Proving the ground-state spin of a seven-site cluster with seven bonds as a site energy varies

The seven sites have one orbital each, and the seven bonds are 1–2–3–4, 2–5, 3–5, 3–6 and 3–7. The Hamiltonian is H = −t Σ hᵢⱼ + U Σ nᵢ↑nᵢ↓ + V Σ (nᵢ − 1)(nⱼ − 1), where hᵢⱼ = Σσ (c†ᵢσ cⱼσ + h.c.) hops along a bond. Here t = −1, U = 8 and V = 1.5 on the bonds, so energies are in units of |t|.

Let H(λ) be this Hamiltonian with the energy of site 3 raised by λ. E(S) is the finite model's lowest energy with eight electrons and total spin S. Which spin is lowest at each point of 0 ≤ λ ≤ 2?

Lower bounds are rounded down, intervals where the spin is proved are rounded inwards, and those that contain a crossing outwards. Percentages come from the printed intervals.

Values on a grid prove nothing in between, but each E is a minimum of functions linear in λ, and so is concave. It therefore lies above the chord through any two lower bounds, between their points, and below the straight line ⟨H(λ)⟩ of any one trial state, whose slope is that state's occupation of the shifted sites. The lower bounds below come from verified Cholesky factorizations (the numbers of multiplets are 490 for S = 0 and 588 for S = 1; 1.3 s in all), and the lines from the lowest state at each point, rounded upwards.

λ | E(0) ≥ | line above E(0) | E(1) ≥ | line above E(1) | other spins ≥
0 | 3.9156 | 3.9157 + 1.2603λ | 3.9418 | 3.9419 + 1.2722λ | 4.0225
0.5 | 4.5283 | 3.9328 + 1.1913λ | 4.5507 | 3.9738 + 1.154λ | 4.6362
1 | 5.1074 | 3.9819 + 1.1256λ | 5.1099 | 4.0261 + 1.0839λ | 5.2147
1.1 | 5.2193 | 3.9952 + 1.1129λ | 5.2176 | 4.04 + 1.0706λ | 5.3264
1.4 | 5.5475 | 4.0419 + 1.0756λ | 5.5330 | 4.0877 + 1.0325λ | 5.6538
2 | 6.1711 | 4.1637 + 1.0038λ | 6.1309 | 4.2078 + 0.9616λ | 6.2752

The lines above E(1) from λ = 1.4 and 2 meet at λ ≈ 1.6939, at a height of 5.8367. The nearest rival chord, under E(0), is at 5.8530 there and clears both ends too, so S = 1 on that whole interval. Between λ = 1 and 1.1, the chord under E(1) minus the line 3.9819 + 1.1256λ above E(0) goes from 0.0024 to −0.00246, which gives S = 0 from 1 up to 1.049. Between λ = 1.1 and 1, the chord under E(0) minus the line 4.04 + 1.0706λ above E(1) goes from 0.00164 to −0.0032, which gives S = 1 from 1.1 down to 1.067. The points were chosen one at a time, each near the middle of a long stretch that was still open. Using every interval's chords and the lines from its two ends, they decide this much:

point added | proved | share of the range left open
0 and 2 | S = 0 on (0, 0.15); S = 1 on (1.76, 2) | 81%
1 | S = 0 on (0, 0.28) and (0.95, 1.02); S = 1 on (1.61, 2) | 63%
0.5 | S = 0 on (0, 1.02); S = 1 on (1.61, 2) | 30%
1.4 | S = 0 on (0, 1.03); S = 1 on (1.16, 2) | 6.5%
1.1 | S = 0 on (0, 1.05); S = 1 on (1.067, 2) | 0.85%

The singlet and the triplet cross somewhere in 1.050 ≤ λ ≤ 1.067. At λ = 1.1 their lines' slopes are 1.1129 and 1.0706, so raising λ favours the triplet.